He₂³⁺ at a bond length of 1 in a magnetic field of 2.5: a moment bootstrap for the energy, and which identities to add

An electron moves around two fixed nuclei on the z axis: A, of charge 2, at z = −0.5, and B, of charge 2, at z = 0.5. Its distances are a from A, b from B and ρ from the axis. A magnetic field of strength 2.5 is parallel to z. In the symmetric gauge, and with spin left out, it adds 2.5²/8 times the squared distance from the axis. E is the lowest level with angular momentum 0 about the z axis. In atomic units, without the constant Coulomb energy between A and B,
  H = −∇²/2 + V, with V = −2/a − 2/b + 25ρ²/32.
A large variational calculation gives E ≈ −4.18300 (computed), and the continuum starts at 1.25. The task is to prove a lower bound without a basis set.

Use the prolate spheroidal coordinates λ = a + b and μ = a − b, and let p = λ² − μ², so that λ ≥ 1, −1 ≤ μ ≤ 1 and V = 25(1 − μ²)(λ² − 1)/128 − 8λ/p. The lowest state is unique and has no nodes, so it is a function of λ and μ that is even in μ. With Δ = ∇²,
  |∇λ|² = 4(λ² − 1)/p, |∇μ|² = 4(1 − μ²)/p, ∇λ·∇μ = 0, Δλ = 8λ/p, Δμ = −8μ/p.

Let ψ be the lowest state, ⟨X⟩ the mean of X with weight |ψ|², and g = ∇ ln ψ. For any function f, ⟨f(H − E)⟩ = 0, which after integrating by parts reads
  ⟨f|g|²/2 + f(V − E) − Δf/4⟩ = 0.
For any vector field Y, integrating by parts gives
  ⟨Y·g + div Y/2⟩ = 0,
where div(h∇v) = ∇h·∇v + hΔv. Here Y and ∇f must stay bounded near the charges, have no jumps, and grow at most like a power, so that no boundary term is left. The bootstrap keeps a few of these identities, forgets that they come from a wave function, and allows any probability distribution of the configuration and of g that satisfies them. The bound is the lowest energy of any allowed distribution. An identity that this distribution already satisfies can't improve it alone. One that it violates may not either, if other distributions tie with it. To prove a bound, add the identities with multipliers, so that f and Y become sums. Completing the square in g gives
  ⟨f(V − E) − Δf/4 + div Y/2 − |Y|²/(2f)⟩ ≤ 0, provided that f ≥ 0.
So if the function in these brackets is nowhere negative with E₀ in place of E, then (E − E₀)⟨f⟩ ≥ 0, and E ≥ E₀. “Proved” means that this was verified rigorously for all configurations by Bernstein subdivision. Proved bounds are rounded down, and the gaps and their percentages come from the bounds and E as printed. Limits are for ε → 0⁺, and a vanishing probability can still add to a mean that is large there. The distributions are rounded, so they meet even the kept identities only to within about 3% of their terms.

Each round scans a list of 26 simple identities for single additions, taking each f with its matching Y. It also looks for groups, by adding all the identities up to some degree and, if they gain, dropping the least useful in turn. It sets aside additions that gain too little, are numerically doubtful, or would bring more than 6 new identities or 17 in all. Of the rest it keeps the one with the largest estimate of ln(old gap/new gap)/(n + 1), even if another has a better bound. Here n is the number of identities added, and the gap is to the computed E. Any other additions shown are picked afterwards, and only if their bounds are worse and don't nearly tie. The tests on the distributions also come afterwards, and play no part in the choice.

Start with (1) and (2):
  (1) f = 1: ⟨|g|²⟩/2 + 25⟨(1 − μ²)(λ² − 1)⟩/128 − 8⟨λ/p⟩ − E = 0.
  (2) Y = ∇λ: ⟨∇λ·g⟩ + 4⟨λ/p⟩ = 0.
With f = 1 and Y = 2∇λ, E ≥ −8 is proved, which leaves a gap of 3.8 to the computed E.
The allowed distribution with the lowest energy is about this one (computed), which no wave function has:
  probability 1 at λ = 2, μ = 1 (on the axis, 0.50 from B), with g = −2∇λ
  probability 2.7ε at λ = 1 + ε, μ = 1 (at B), with g = −2∇λ

Round 1. Some of the candidate identities, tested on this distribution with E = −8:
  (3) Y = μ∇μ: ⟨μ∇μ·g⟩ + 2⟨1/p⟩ − 6⟨μ²/p⟩ = 0.
    Here the left side is 0 + 3.4 − 10.1 ≈ −6.7.
  (4) f = λ: ⟨λ|g|²⟩/2 − 2⟨λ/p⟩ − 8⟨λ²/p⟩ + 25⟨λ(1 − μ²)(λ² − 1)⟩/128 − E⟨λ⟩ = 0.
    Here the left side is 16.0 − 4.0 − 21.5 + 0 + 16.0 ≈ 6.5.
  (5) Y = λ∇λ: ⟨λ∇λ·g⟩ + 6⟨λ²/p⟩ − 2⟨1/p⟩ = 0.
    Here the left side is −16.0 + 16.1 − 3.4 ≈ −3.3.
  (6) f = λ²: ⟨λ²|g|²⟩/2 − 2⟨(λ² − 1)/p⟩ − 4⟨λ²/p⟩ − 8⟨λ³/p⟩ + 25⟨λ²(1 − μ²)(λ² − 1)⟩/128 − E⟨λ²⟩ = 0.
    Here the left side is 32.0 − 2.0 − 10.7 − 32.1 + 0 + 32.0 ≈ 19.2.
  (7) Y = λ²∇λ: ⟨λ²∇λ·g⟩ + 8⟨λ³/p⟩ − 4⟨λ/p⟩ = 0.
    Here the left side is −32.0 + 32.1 − 8.1 ≈ −8.0.
Adding identities to those kept so far would give (computed):
  (3): E ≥ −4.5
  (4) and (5): no gain (meaning under about 1% of what is left to gain)
  (6) and (7): no gain
Keep (3). With f = 1 and Y = 1.38∇λ − 0.8μ∇μ, E ≥ −4.47 is proved, which leaves a gap of 0.29.
The allowed distribution with the lowest energy is about this one (computed), which no wave function has:
  probability 1 at λ = 1.42, μ = 0.69 (0.37 from B), with g = −1.38∇λ + 0.552∇μ

Round 2. Some of the candidate identities, tested on this distribution with E = −4.47:
  (8) f = μ²: ⟨μ²|g|²⟩/2 − 2⟨(1 − μ²)/p⟩ + 4⟨μ²/p⟩ − 8⟨λμ²/p⟩ + 25⟨μ²(1 − μ²)(λ² − 1)⟩/128 − E⟨μ²⟩ = 0.
    Here the left side is 1.30 − 0.68 + 1.24 − 3.51 + 0.05 + 2.13 ≈ 0.53.
  (9) Y = μ²∇λ: ⟨μ²∇λ·g⟩ + 4⟨λμ²/p⟩ = 0.
    Here the left side is −1.73 + 1.76 ≈ 0.03.
  (4) as above.
    Here the left side is 3.9 − 1.8 − 10.5 + 0.1 + 6.3 ≈ −2.0.
  (5) as above.
    Here the left side is −5.17 + 7.85 − 1.30 ≈ 1.38.
  (10) Y = λμ∇μ: ⟨λμ∇μ·g⟩ + 2⟨λ/p⟩ − 6⟨λμ²/p⟩ = 0.
    Here the left side is 0.74 + 1.84 − 2.63 ≈ −0.05.
Adding identities to those kept so far would give (computed):
  (8) and (9): E ≥ −4.369
  (4) and (5): E ≥ −4.449
  (10): no gain
Keep (8) and (9). Leaving one of them out would give, for example (computed):
  (8) alone: E ≥ −4.380
  (9) alone: no gain
With f = 1 + 0.22μ² and Y = (1.44 + 0.15μ²)∇λ − 0.69μ∇μ, E ≥ −4.374 is proved, which leaves a gap of 0.19.
The allowed distribution with the lowest energy is about this one (computed), which no wave function has:
  probability 0.87 at λ = 1.42, μ = 0.51 (0.46 from B), with g = −1.4∇λ + 0.33∇μ
  probability 0.13 at λ = 1.45, μ = 1 (on the axis, 0.23 from B), with g = −1.3∇λ + 0.566∇μ

Round 3. Some of the candidate identities, tested on this distribution with E = −4.374:
  (6) as above.
    Here the left side is 5.1 − 1.3 − 5.0 − 14.2 + 0.3 + 8.9 ≈ −6.2.
  (7) as above.
    Here the left side is −7.1 + 14.2 − 3.5 ≈ 3.6.
  (4) as above.
    Here the left side is 3.55 − 1.75 − 9.97 + 0.18 + 6.23 ≈ −1.76.
  (5) as above.
    Here the left side is −4.98 + 7.48 − 1.23 ≈ 1.27.
  (11) Y = λ²μ∇μ: ⟨λ²μ∇μ·g⟩ + 2⟨λ²/p⟩ − 6⟨λ²μ²/p⟩ = 0.
    Here the left side is 0.50 + 2.49 − 3.05 ≈ −0.06.
  (10) as above.
    Here the left side is 0.35 + 1.75 − 2.12 ≈ −0.02.
Adding identities to those kept so far would give (computed):
  (6) and (7): no gain
  (4) and (5): E ≥ −4.359
  (11): E ≥ −4.367
  (10): E ≥ −4.367
  (4) and (6): E ≥ −4.265
Keep (4) and (6). Leaving one of them out would give, for example (computed):
  (6) alone: no gain
  (4) alone: no gain
With f = 1 − 0.174λ + 0.03λ² + 0.14μ² and Y = (1.1352 + 0.06μ²)∇λ − 0.603μ∇μ, E ≥ −4.267 is proved, which leaves a gap of 0.084.
The allowed distribution with the lowest energy is about this one (computed), which no wave function has:
  probability 0.799 at λ = 1.47, μ = 0.42 (0.53 from B), with g = −1.37∇λ + 0.3∇μ
  probability 0.16 at λ = 2.9, μ = 1 (on the axis, 0.95 from B), with g = −1.35∇λ + 0.679∇μ
  probability 0.041 at λ = 1, μ = 0.89 (between A and B, 0.055 from B), with g = −1.22∇λ + 0.555∇μ

Round 4. Some of the candidate identities, tested on this distribution with E = −4.267:
  (5) as above.
    Here the left side is −6.27 + 7.49 − 1.24 ≈ −0.02.
  (7) as above.
    Here the left side is −12.8 + 16.0 − 3.4 ≈ −0.2.
  (12) Y = μ³∇μ: ⟨μ³∇μ·g⟩ + 6⟨μ²/p⟩ − 10⟨μ⁴/p⟩ = 0.
    Here the left side is 0.09 + 1.49 − 1.58 ≈ 0.00.
  (13) Y = λμ²∇λ: ⟨λμ²∇λ·g⟩ + 6⟨λ²μ²/p⟩ − 2⟨μ²/p⟩ = 0.
    Here the left side is −3.17 + 2.95 − 0.50 ≈ −0.72.
Adding identities to those kept so far would give (computed):
  (5): no gain
  (7): E ≥ −4.264
  (12): no gain
  (13): E ≥ −4.213
Keep (13). With f = 1 − 0.164λ + 0.017λ² + 0.175μ² and Y = (1.1147 + 0.22μ² − 0.08λμ²)∇λ − 0.565μ∇μ, E ≥ −4.215 is proved, which leaves a gap of 0.032.
The allowed distribution with the lowest energy is about this one (computed), which no wave function has:
  probability 0.649 at λ = 1.27, μ = 0.56 (0.36 from B), with g = −1.32∇λ + 0.36∇μ
  probability 0.18 at λ = 2.33, μ = 0 (in the midplane), with g = −1.57∇λ
  probability 0.13 at λ = 2.5, μ = 1 (on the axis, 0.75 from B), with g = −1.3∇λ + 0.648∇μ
  probability 0.041 at λ = 1.25, μ = 1 (on the axis, 0.13 from B), with g = −1.24∇λ + 0.567∇μ

Round 5. Some of the candidate identities, tested on this distribution with E = −4.215:
  (14) Y = λμ⁴∇λ: ⟨λμ⁴∇λ·g⟩ + 6⟨λ²μ⁴/p⟩ − 2⟨μ⁴/p⟩ = 0.
    Here the left side is −2.15 + 2.09 − 0.29 ≈ −0.35.
  (7) as above.
    Here the left side is −12.2 + 15.8 − 3.5 ≈ 0.1.
  (15) f = λμ⁴: ⟨λμ⁴|g|²⟩/2 − 12⟨λμ²(1 − μ²)/p⟩ + 6⟨λμ⁴/p⟩ − 8⟨λ²μ⁴/p⟩ + 25⟨λμ⁴(1 − μ²)(λ² − 1)⟩/128 − E⟨λμ⁴⟩ = 0.
    Here the left side is 1.40 − 1.64 + 1.29 − 2.78 + 0.007 + 1.93 ≈ 0.21.
  (5) as above.
    Here the left side is −6.15 + 7.53 − 1.26 ≈ 0.12.
Adding identities to those kept so far would give (computed):
  (7): E ≥ −4.212
  (14) and (15): E ≥ −4.199
  (5): E ≥ −4.211
Keep (14) and (15). Leaving one of them out would give, for example (computed):
  (14) alone: E ≥ −4.206
  (15) alone: E ≥ −4.211
With f = 1 − 0.152λ + 0.014λ² + 0.117μ² − 0.02λμ⁴ and Y = (1.1324 + 0.122μ² − 0.053λμ² − 0.053λμ⁴)∇λ − 0.6266μ∇μ, E ≥ −4.1997 is proved, which leaves a gap of 0.017.
The allowed distribution with the lowest energy is about this one (computed), which no wave function has:
  probability 0.351 at λ = 1.25, μ = 0.16 (0.55 from B), with g = −1.36∇λ + 0.12∇μ
  probability 0.32 at λ = 1.27, μ = 0.81 (0.23 from B), with g = −1.27∇λ + 0.567∇μ
  probability 0.2 at λ = 2.35, μ = 0.71 (0.82 from B), with g = −1.43∇λ + 0.58∇μ
  probability 0.1 at λ = 2.2, μ = 0 (in the midplane), with g = −1.54∇λ
  probability 0.029 at λ = 2.9, μ = 1 (on the axis, 0.95 from B), with g = −1.29∇λ + 0.851∇μ

Round 6. Some of the candidate identities, tested on this distribution with E = −4.1997:
  (5) as above.
    Here the left side is −6.13 + 7.50 − 1.25 ≈ 0.12.
  (7) as above.
    Here the left side is −12.1 + 15.7 − 3.4 ≈ 0.2.
  (10) as above.
    Here the left side is 0.37 + 1.72 − 2.07 ≈ 0.02.
Adding identities to those kept so far would give (computed):
  (5): E ≥ −4.1959
  (7): E ≥ −4.1980
  (10): E ≥ −4.1991
  (5) and (10): E ≥ −4.1938
Keep (5) and (10). With f = 1 − 0.055λ + 0.009λ² + 0.108μ² − 0.035λμ⁴ and Y = (1.13283 + 0.15λ + 0.2μ² − 0.117λμ² − 0.06λμ⁴)∇λ + (−0.476μ − 0.2λμ)∇μ, E ≥ −4.1942 is proved, which leaves a gap of 0.011.
The allowed distribution with the lowest energy is left out, because once rounded it would make an addition that gains look useless.

Round 7. Some of the candidate identities:
  (16) Y = λμ³∇μ: ⟨λμ³∇μ·g⟩ + 6⟨λμ²/p⟩ − 10⟨λμ⁴/p⟩ = 0.
  (17) f = λμ²: ⟨λμ²|g|²⟩/2 − 2⟨λ(1 − μ²)/p⟩ + 2⟨λμ²/p⟩ − 8⟨λ²μ²/p⟩ + 25⟨λμ²(1 − μ²)(λ² − 1)⟩/128 − E⟨λμ²⟩ = 0.
Adding identities to those kept so far would give (computed):
  (7): E ≥ −4.1935
  (11): E ≥ −4.1935
  (12): E ≥ −4.1919
  (16): E ≥ −4.1896
  (17): E ≥ −4.1918
Keep (16). With f = 1 − 0.0367λ + 0.0074λ² + 0.0171μ² − 0.035λμ⁴ and Y = (1.11837 + 0.18λ + 0.146μ² − 0.158λμ² − 0.046λμ⁴)∇λ + (−0.449μ − 0.3λμ + 0.056λμ³)∇μ, E ≥ −4.1898 is proved, which leaves a gap of 0.0068.
The allowed distribution with the lowest energy is left out, because once rounded it would make an addition that gains look useless.

Round 8. Some of the candidate identities:
  (18) f = λ³: ⟨λ³|g|²⟩/2 − 6⟨λ(λ² − 1)/p⟩ − 6⟨λ³/p⟩ − 8⟨λ⁴/p⟩ + 25⟨λ³(1 − μ²)(λ² − 1)⟩/128 − E⟨λ³⟩ = 0.
  (19) Y = λ³∇λ: ⟨λ³∇λ·g⟩ + 10⟨λ⁴/p⟩ − 6⟨λ²/p⟩ = 0.
Adding identities to those kept so far would give (computed):
  (7), (18) and (19): E ≥ −4.1870
  (7): E ≥ −4.1893
  (17): E ≥ −4.1886
Keep (7), (18) and (19). Leaving one of them out would give, for example (computed):
  (18) and (19) alone: no gain
  (7) and (18) alone: E ≥ −4.1892
With f = 1 + 0.189λ − 0.0876λ² + 0.0107μ² + 0.009λ³ − 0.0406λμ⁴ and Y = (1.19235 + 0.44λ − 0.125λ² + 0.134μ² + 0.013λ³ − 0.171λμ² − 0.05λμ⁴)∇λ + (−0.5218μ − 0.35λμ + 0.07λμ³)∇μ, E ≥ −4.1872 is proved, which leaves a gap of 0.0042.

With 16 identities, the gap is 0.11% of the first one, and 0.077% of the binding energy.